Bounding an observable with 2-RDM conditions: 6 electrons in 7 orbitals of BeC at 2.20 Å

BeC, with its nuclei 2.20 Å apart along z. We keep 6 electrons in 7 localized ROHF/cc-pVTZ orbitals of the triplet, and freeze the other 4. Filled in the mean field: 1 = s(C), 2 = σ(Be–C). Half filled: 3 = px(C), 4 = py(C). Empty: 5 = σ*(Be–C), 6 = outer πy(Be–C), 7 = outer πx(Be–C). Outer orbitals lie beyond the valence shells.

H = Σ h_pq E_pq + ½ Σ (pq|rs)(E_pq E_rs − δ_qr E_ps), where E_pq = a_p†a_q + b_p†b_q, and a and b annihilate up and down electrons. Our bounds are for this finite model, defined by these rounded integrals, with h_pq = h_qp, (pq|rs) = (qp|rs) = (rs|pq) and all others zero. Repulsion integrals under 3 were replaced by their mean field. All energies are in millihartree.
h11 = −2712, h22 = −1737, h33 = −2345, h44 = −2345, h55 = −2288, h66 = −1393, h77 = −1393, h12 = −181, h15 = 94, h25 = 366, h37 = −392, h46 = −392
(11|11) = 563, (11|22) = 269, (11|33) = 533, (11|44) = 533, (11|55) = 535, (11|66) = 391, (11|77) = 391, (22|22) = 346, (22|33) = 265, (22|44) = 265, (22|55) = 295, (22|66) = 230, (22|77) = 230, (33|33) = 546, (33|44) = 492, (33|55) = 496, (33|66) = 370, (33|77) = 400, (44|44) = 546, (44|55) = 496, (44|66) = 400, (44|77) = 370, (55|55) = 557, (55|66) = 371, (55|77) = 371, (66|66) = 334, (66|77) = 304, (77|77) = 334
(12|12) = 20, (13|13) = 108, (14|14) = 108, (15|15) = 102, (16|16) = 25, (17|17) = 25, (23|23) = 9, (24|24) = 9, (25|25) = 60, (26|26) = 4, (27|27) = 4, (34|34) = 27, (35|35) = 26, (36|36) = 10, (37|37) = 83, (45|45) = 26, (46|46) = 83, (47|47) = 10, (56|56) = 12, (57|57) = 12, (67|67) = 16
(11|12) = 20, (11|25) = −115, (11|37) = 130, (11|46) = 130, (22|12) = 18, (22|15) = −42, (22|25) = 18, (22|37) = 29, (22|46) = 29, (33|12) = 24, (33|15) = −14, (33|25) = −101, (33|37) = 128, (33|46) = 116, (44|12) = 24, (44|15) = −14, (44|25) = −101, (44|37) = 116, (44|46) = 128, (55|12) = 27, (55|15) = −21, (55|25) = −113, (55|37) = 126, (55|46) = 126, (66|12) = 14, (66|15) = −5, (66|25) = −61, (66|37) = 67, (66|46) = 67, (77|12) = 14, (77|15) = −5, (77|25) = −61, (77|37) = 67, (77|46) = 67
(12|15) = −39, (12|25) = −11, (12|37) = 7, (12|46) = 7, (13|17) = 33, (13|23) = 10, (13|35) = −8, (13|57) = −15, (14|16) = 33, (14|24) = 10, (14|45) = −8, (14|56) = −15, (15|37) = −13, (15|46) = −13, (16|45) = −7, (16|56) = −3, (17|35) = −7, (17|57) = −3, (23|35) = −10, (23|57) = −4, (24|45) = −10, (24|56) = −4, (25|37) = −38, (25|46) = −38, (34|36) = 8, (34|47) = 8, (34|67) = 16, (35|57) = 12, (36|47) = 10, (37|46) = 66, (45|56) = 12

We want two-sided bounds on A = d2, the probability that σ(Be–C) is doubly occupied, in the lowest triplet. Which conditions matter for it? The variational 2-RDM (two-electron reduced density matrix) lower bound, or bootstrap, is a semidefinite program. Its unknowns are the one- and two-body moments (expectation values), and it minimizes ⟨H⟩ under conditions that the true state meets. The moments that it finds, the minimizer, need not be those of any state. They can be taken real, and averaged over spin rotations and the changes of orbitals' signs that leave H unchanged. For an open shell, averaging over rotations makes the program smaller but the bound weaker. We start with the sum rules ⟨N⟩ = 6, ⟨E_pq N⟩ = 6⟨E_pq⟩ and ⟨S²⟩ = 2, and with ⟨O†O⟩ ≥ 0 for every O that removes two electrons (the P condition), adds two (Q) or moves one (G). To bound A, we minimize ⟨A⟩ or ⟨−A⟩ instead, with the ceiling ⟨H⟩ ≤ −8248.86, which is just above the energy of CISD (up to two electrons moved from 2211000). We build several such CI states with the help of the exact eigenvector, and pick one with a small error. At each step we try further conditions, going on to larger ones, up to a limit, if none gains much. We shortlist them by their results, and from that list keep the cheapest that narrows the range at least two thirds as much as the best. Tables also give the gain in the energy bound.

For orbital 1, say, n1 = E11, m1 = 2 − n1, q1 = n1 − 1, S1 is its spin, and z1, s1 and d1 project on zero, single and double occupation. A configuration lists the number of electrons in each orbital. We compare with a trial state, here the lowest triplet eigenvector, at −8249.907. Its main configurations, with their weights rounded down, are 2211000 95.8%, 0211200 1.1%, 2111100 0.98%, 2011200 0.61%, 2110110 0.37%, 2101101 0.37%. Numbers are computed in floating point unless they are called proved. Proved bounds are rounded outwards. Unproved energies and gains can be off by 1 in their last digit, as we round them so that they add up. Working uses the printed numbers, an expectation value given without working uses the unrounded moments, and a 0 may be a small number rounded.

The trial state has ⟨A⟩ = 0.9746. Adding λA to H, made Hermitian, would change its energy by λ⟨A⟩ − ½χλ² to second order, with χ = 0.155 per hartree. So actual states with a small extra energy g can shift ⟨A⟩ by about √(2χg). P, Q and G bound the energy by −8264.407, which is g = 15.547 below the ceiling, and that suggests a range of ±0.0694. Diagonalizing H + λA for all λ shows that actual triplet states within that g shift it by −0.1280 and +0.0254 at most.

Step 1. The range is 0.8129 to 0.9998, a width of 0.1869. We always look at the end that is further from the trial state's value. Here that is the lower end, the minimizer of ⟨A⟩. We show a few of the moments, rounded, in units of 10⁻³. We mostly pick ones that differ a lot from the trial state's, or that A or a test below depends on.
moment | meaning | trial state | minimizer
d2 | σ(Be–C) doubly occupied | 975 | 813
m2 | holes in σ(Be–C) | 32 | 205
n5 | electrons in σ*(Be–C) | 57 | 176
z1 | s(C) empty | 13 | 33
q3q4 | excess electrons in px(C) times excess electrons in py(C) | 2 | −31
S1·S4 | spin correlation of s(C) and py(C) | 0 | 18
E52 | an electron from σ(Be–C) to σ*(Be–C) | −83 | −199
Against the trial state, the minimizer changes the terms of H that move no electrons by +77.81. Among the others, it saves most on moving an electron from σ(Be–C) to σ*(Be–C) (−18.38), then an electron from px(C) to outer πx(Be–C) (−8.53), then an electron from py(C) to outer πy(Be–C) (−8.53).

In the first two steps we search separately for broken equations ⟨[H, E_pq]⟩ = 0, and may reserve a numbered test for one of them, even if other kinds of test promise more. To find the other numbered tests, we scan thousands of simple inequalities at the minimizer, and pick a few that it breaks, favouring short ones with a large estimated gain.

(1) An eigenstate's energy doesn't change to first order when σ(Be–C) is rotated into σ*(Be–C), so ⟨[H, E52]⟩ = 0. We write out the commutator's largest terms, with the moments as plain numbers, and add the others last.
⟨[H, E52]⟩ = ⟨430 E52 − 131 E52² − 114 n5 + 191 m1 + 97 E52E73 + 97 E52E64 + 65.5 m2n5 + …⟩ = 430(−0.1985) − 131(−0.2241) − 114(0.1758) + 191(0.0815) + 97(0.1475) + 97(0.1475) + 65.5(0.2032) + (−18.45) ≈ −37, which is impossible.

(2) W = S1·S7 − 3 S1·S4 vanishes unless s(C) has an unpaired electron. If only orbital 7 has one too, W ≥ −¾, and if only 4 has, W ≥ −¾. If both have, W is −½ in the quartet and ½ ± ½√13 in the doublets. So, rounding down, W ≥ −(11/8) s1.
⟨(11/8) s1 + S1·S7 − 3 S1·S4⟩ = (11/8)(15) + 0 − 3(18) ≈ −33, which is impossible. The trial state gives 2.1.

(3) X = q3 + q4, the electrons in px(C) and py(C) less 2, takes integer values, so X² ≥ X.
⟨X⟩ = ⟨q3 + q4⟩ = 34 + 34 = 68
⟨X²⟩ = ⟨2 − s3 − s4 + 2 q3q4⟩ = 2000 − 957 − 957 + 2(−31) = 24
⟨½X(X − 1)⟩ = ½(24) − ½(68) = −22, which is impossible. The trial state gives 14.7.

Erdahl's T1 condition is ⟨O†O + OO†⟩ ≥ 0 for any sum O of products of three annihilators. The three-body terms cancel. T2 is like T1, but for products of a creator followed by two annihilators. Braces limit O to some orbitals. Three sets in braces give the orbitals for each of O's three factors. Doublet or quartet limits O to that spin. We can ask that a few orbitals have a positive reduced density matrix, with only the electron numbers and spins that the other orbitals can complete. Its higher moments are new unknowns, shared with any other condition on those orbitals. The Brillouin conditions are ⟨[H, E_pq]⟩ = 0, which holds in any eigenstate. The stability condition is ⟨[O†, [H, O]]⟩ ≥ 0 for every combination O of the E_pq, which keeps N and S and so can't lower the energy.
A condition's cost is its number of Lagrange multipliers: one for an equation or inequality, and r(r + 1)/2 for each spin block with r rows, which makes 3724 for P, Q and G.
To search for good orbitals for a type of condition, we estimate the gains of many choices for the end that we look at, solve with up to three of the most promising, and list the best for that end. Other candidates may just take the orbitals of a numbered test. In all we solve with 16 conditions, and list 10.
condition | cost | energy gain | least ⟨A⟩ | greatest ⟨A⟩ | width
(1) alone | 1 | 0.000 | 0.8195 | 0.9998 | 0.1803
density matrix of {3,4} | 15 | 0.000 | 0.8153 | 0.9998 | 0.1845
(3) for every choice of orbitals | 21 | 0.000 | 0.8153 | 0.9998 | 0.1845
Brillouin conditions | 21 | 0.000 | 0.8245 | 0.9997 | 0.1752
density matrices of {1,2,4} and {1,4,6} | 208 | 2.589 | 0.8381 | 0.9994 | 0.1613
quartet T1 on {1,2,3,5,6,7} | 210 | 0.423 | 0.8157 | 0.9998 | 0.1841
(2) for every choice of orbitals | 210 | 3.505 | 0.8296 | 0.9994 | 0.1698
quartet T2 on {1,3,5,7}†{1,5,7}{2,5,7} | 300 | 0.999 | 0.8164 | 0.9998 | 0.1834
T1 on {1,2,7}{2,5,7}{1,3,5,7} | 650 | 2.924 | 0.8368 | 0.9997 | 0.1629
stability condition | 1225 | 0.000 | 0.8129 | 0.9998 | 0.1869
The Brillouin conditions close 0% of the energy gap, and 6% of the range. We keep the density matrices of {1,2,4} and {1,4,6}.

Step 2. We look at the lower end, the minimizer of ⟨A⟩.
moment | meaning | trial state | minimizer
d2 | σ(Be–C) doubly occupied | 975 | 838
m2 | holes in σ(Be–C) | 32 | 181
z1 | s(C) empty | 13 | 27
S1·S3 | spin correlation of s(C) and px(C) | 0 | 15
E52 | an electron from σ(Be–C) to σ*(Be–C) | −83 | −197

(4) The spin of px(C) can couple to s(C) only while that holds one electron, and S1·S3 is −¾ in a singlet and ¼ in a triplet. So S1·S3 ≤ ¼ s1.
⟨¼ s1 − S1·S3⟩ = ¼(12) − 15 = −12, which is impossible. The trial state gives 0.3.

(5) An odd number of electrons in px(C) leaves a net spin. With Y = q3 and T = 2 S1 − S3, Y + 2Tz is odd, so its square is at least 1, and averaging over rotations gives 3Y² + 4T² ≥ 3.
⟨Y²⟩ = ⟨1 − s3⟩ = 1000 − 966 = 34
⟨T²⟩ = ⟨3 s1 + ¾ s3 − 4 S1·S3⟩ = 3(12) + ¾(966) − 4(15) = 700.5
⟨3Y² + 4T² − 3⟩ = 3(34) + 4(700.5) − 3000 = −96, which is impossible. The trial state gives 20.9.

T2′ extends T2 by letting each of its two squares add its own single annihilators, on any of the same orbitals, to O. A triangle inequality says that the probabilities of an occupation pattern on three spin orbitals and of its opposite have a nonnegative sum.
We solve with 14 conditions, and list 9.
condition | cost | energy gain | least ⟨A⟩ | greatest ⟨A⟩ | width
density matrix of {1,3} | 15 | 2.066 | 0.8506 | 0.9992 | 0.1486
Brillouin conditions | 21 | 0.023 | 0.8464 | 0.9994 | 0.1530
(5) for every choice of orbitals | 42 | 1.494 | 0.8410 | 0.9993 | 0.1583
all triangle inequalities | 728 | 1.514 | 0.8412 | 0.9991 | 0.1579
T1 on {1,2,3,5,7} | 875 | 3.359 | 0.8596 | 0.9991 | 0.1395
density matrix of {1,2,3,7} | 878 | 3.558 | 0.8678 | 0.9989 | 0.1311
T1 on {1,2}{1,2,5,7}{2,3,5,6,7} | 1008 | 2.579 | 0.8532 | 0.9992 | 0.1460
T2′ on {1,2,5}†{1,2}{1,2,3,5} | 1110 | 3.371 | 0.8583 | 0.9988 | 0.1405
stability condition | 1225 | 0.000 | 0.8381 | 0.9994 | 0.1613
We keep T1 on {1,2,3,5,7}.

Step 3. We look at the lower end, the minimizer of ⟨A⟩. The unit is now 10⁻⁴.
moment | meaning | trial state | minimizer
d2 | σ(Be–C) doubly occupied | 9746 | 8596
m2 | holes in σ(Be–C) | 321 | 1579
z1 | s(C) empty | 135 | 231
S1·S3 | spin correlation of s(C) and px(C) | 2 | 85
E52 | an electron from σ(Be–C) to σ*(Be–C) | −828 | −1893

(6) W = S1·S2 − 2 S1·S3 vanishes unless s(C) has an unpaired electron. If only orbital 2 has one too, W ≥ −¾, and if only 3 has, W ≥ −½. If both have, W is −¼ in the quartet and ¼ ± ½√7 in the doublets. So, rounding down, W ≥ −(9/8) s1.
⟨(9/8) s1 + S1·S2 − 2 S1·S3⟩ = (9/8)(85) + (−18) − 2(85) ≈ −92, which is impossible. The trial state gives 10.2.

(7) While s(C) holds one electron, the other orbitals have spin ½ or 3/2, to make 1 in all. Then S1·S = ½(S² + S1² − (S − S1)²) is 1 or −½. So S1·S ≤ s1.
⟨S1·S⟩ = ⟨¾ s1 + S1·S2 + S1·S3 + S1·S4 + S1·S5 + S1·S6 + S1·S7⟩ = ¾(85) + (−18) + 85 + 12 + 15 + (−1) + (−8) ≈ 149
⟨s1 − S1·S⟩ = 85 − 149 = −64, which is impossible. The trial state gives 8.1.

We solve with 22 conditions, and list 10. From a long list like this one we also drop some at random, but never the best of all for that end.
condition | cost | energy gain | least ⟨A⟩ | greatest ⟨A⟩ | width
(7) alone | 1 | 0.567 | 0.8615 | 0.9990 | 0.1375
(6) alone | 1 | 0.484 | 0.8618 | 0.9990 | 0.1372
(7) for every choice of orbitals | 7 | 0.585 | 0.8615 | 0.9988 | 0.1373
Brillouin conditions | 21 | 0.023 | 0.8669 | 0.9990 | 0.1321
all triangle inequalities | 728 | 0.323 | 0.8600 | 0.9989 | 0.1389
density matrix of {1,2,3,5} | 878 | 2.060 | 0.8808 | 0.9982 | 0.1174
T1 on {1,2,3,4,5,6} | 2695 | 1.528 | 0.8724 | 0.9986 | 0.1262
all of T1 | 6958 | 2.795 | 0.8826 | 0.9979 | 0.1153
T2′ on {1,2,4,5,6}†{1,2,4,5}{1,2,4,5,6} | 9790 | 2.795 | 0.8879 | 0.9979 | 0.1100
T2 on {1,2,5,6}†{1,2,5}{1,2,3,4,6,7} | 10086 | 2.380 | 0.8791 | 0.9975 | 0.1184
We keep the density matrix of {1,2,3,5}.

Step 4. We look at the lower end, the minimizer of ⟨A⟩.
moment | meaning | trial state | minimizer
d2 | σ(Be–C) doubly occupied | 9746 | 8808
m2 | holes in σ(Be–C) | 321 | 1351
n5 | electrons in σ*(Be–C) | 573 | 1399
z1 | s(C) empty | 135 | 188
E52 | an electron from σ(Be–C) to σ*(Be–C) | −828 | −1814

(8) This tests the amplitude for moving two electrons from s(C) and σ*(Be–C) to py(C) and outer πy(Be–C) with the T2′ operators u = a1E14, v = m1a4 and w = E65a1, writing (u,v) for ⟨u†v + vu†⟩.
(u,u) = ⟨m1 − z1 − 2 S1·S4⟩ = 456 − 188 − 2(18) = 232
(v,v) = ⟨m1 + 2 z1⟩ = 456 + 2(188) = 832
(w,w) = ⟨n5 − ½ m1n5 + ½ m1n6 − ½ n5n6 − 2 S5·S6⟩ = 1399 − ½(674) + ½(215) − ½(136) − 2(−1) = 1103.5
(u,v) = ⟨½ m1 + z1⟩ = ½(456) + 188 = 416
(u,w) = ⟨E41E65⟩ = 314
(v,w) = ⟨½ E41E65⟩ = ½(314) = 157
For O = 6u − 3v − w, (O,O) = 36(232) + 9(832) + 1103.5 − 36(416) − 12(314) + 6(157) = −858.5, which is impossible. The trial state gives 618.

We solve with 19 conditions, and list 10.
condition | cost | energy gain | least ⟨A⟩ | greatest ⟨A⟩ | width
Brillouin conditions | 21 | 0.007 | 0.8870 | 0.9979 | 0.1109
T2′ on {1,6}†{1}{4,5} | 146 | 0.101 | 0.8812 | 0.9982 | 0.1170
T2′ on {1,3,7} | 606 | 0.085 | 0.8809 | 0.9981 | 0.1172
stability condition | 1225 | 0.000 | 0.8808 | 0.9982 | 0.1174
density matrices of {1,4,5,6} and {3,4,6,7} | 1756 | 1.989 | 0.8973 | 0.9959 | 0.0986
T2 on {1,4,6}†{1,4,6}{1,2,5,6} | 2208 | 0.546 | 0.8856 | 0.9978 | 0.1122
T1 on {1,2,3,4,5,6} | 2695 | 1.310 | 0.8913 | 0.9973 | 0.1060
T2′ on {3,4,6,7} | 2928 | 0.684 | 0.8845 | 0.9974 | 0.1129
all of T1 | 6958 | 2.187 | 0.8991 | 0.9965 | 0.0974
quartet T2 | 10878 | 1.044 | 0.8907 | 0.9975 | 0.1068
We keep the density matrices of {1,4,5,6} and {3,4,6,7}.

Step 5. We look at the lower end, the minimizer of ⟨A⟩.
moment | meaning | trial state | minimizer
d2 | σ(Be–C) doubly occupied | 9746 | 8973
m2 | holes in σ(Be–C) | 321 | 1178
n5 | electrons in σ*(Be–C) | 573 | 1335
E52 | an electron from σ(Be–C) to σ*(Be–C) | −828 | −1779
E73 | an electron from px(C) to outer πx(Be–C) | −232 | −522

We solve with 21 conditions, and list 10.
condition | cost | energy gain | least ⟨A⟩ | greatest ⟨A⟩ | width
Brillouin conditions | 21 | 0.006 | 0.9028 | 0.9953 | 0.0925
T2 on {1,2,3} | 423 | 0.000 | 0.8973 | 0.9959 | 0.0986
quartet T1 | 630 | 0.000 | 0.8973 | 0.9959 | 0.0986
doublet T1 on {4,6}{1,2,3,5}{1,2,3,7} | 1081 | 0.534 | 0.9019 | 0.9956 | 0.0937
stability condition | 1225 | 0.000 | 0.8973 | 0.9959 | 0.0986
quartet T2 on {1,2,4,5,6} | 1275 | 0.090 | 0.8983 | 0.9957 | 0.0974
T2′ on {1,3,5,7} | 2928 | 0.240 | 0.8988 | 0.9957 | 0.0969
quartet T2 on {1,2,3,4,5,7} | 4095 | 0.185 | 0.8986 | 0.9957 | 0.0971
all of T1 | 6958 | 0.976 | 0.9063 | 0.9952 | 0.0889
T2′ on {1,2,3,5,7}†{4,6}{1,2,3,5,7} | 7830 | 1.431 | 0.9121 | 0.9950 | 0.0829
We keep T2′ on {1,2,3,5,7}†{4,6}{1,2,3,5,7}.

Step 6. We look at the lower end, the minimizer of ⟨A⟩.
moment | meaning | trial state | minimizer
d2 | σ(Be–C) doubly occupied | 9746 | 9121
m2 | holes in σ(Be–C) | 321 | 1020
n5 | electrons in σ*(Be–C) | 573 | 1189
E52 | an electron from σ(Be–C) to σ*(Be–C) | −828 | −1659
E52² | a pair from σ(Be–C) to σ*(Be–C) | −1557 | −2170

We solve with 13 conditions, and list 9.
condition | cost | energy gain | least ⟨A⟩ | greatest ⟨A⟩ | width
Brillouin conditions | 21 | 0.004 | 0.9170 | 0.9943 | 0.0773
density matrices of {1,2,6}, {1,2,7}, {1,3,4} and {1,3,7} | 416 | 0.596 | 0.9183 | 0.9943 | 0.0760
density matrix of {1,3,5,7} | 878 | 0.898 | 0.9224 | 0.9940 | 0.0716
stability condition | 1225 | 0.000 | 0.9121 | 0.9950 | 0.0829
quartet T2 on {1,2,3,4,5} | 1275 | 0.000 | 0.9121 | 0.9949 | 0.0828
T1 on {1,2,3,5}{1,2,4,5}{1,2,4,5,6,7} | 3868 | 0.267 | 0.9144 | 0.9947 | 0.0803
T2 on {1,2,3,7}†{1,2,5,7}{1,2,3,5,7} | 5476 | 0.086 | 0.9134 | 0.9949 | 0.0815
all of T1 | 6958 | 0.447 | 0.9161 | 0.9945 | 0.0784
T2′ on {1,2,3,4,5,6,7}†{1,3}{1,2,3,4,5} | 9226 | 1.185 | 0.9269 | 0.9937 | 0.0668
We keep the density matrix of {1,3,5,7}.

For comparison, we add whole conditions to P, Q and G in place of ours.
condition | cost | energy gap | width | width with the Brillouin conditions too
all of T1 | 6958 | 7.000 | 0.1265 | 0.1187
all of T2′ | 74781 | 0.594 | 0.0484 | 0.0451

For the member of the multiplet with Sz = S, which S₊ annihilates, instead of the average over rotations, P, Q and G alone would cost 10675 and leave an energy gap of 2.938.

For the conditions that we kept, the Lagrange multipliers write A and −A as constants plus terms with nonnegative expectation values (sum-of-squares certificates, too long to print). Rounding them and the trial state, checking in exact arithmetic and rounding the result outwards proves 0.9223 ≤ ⟨A⟩ ≤ 0.9941.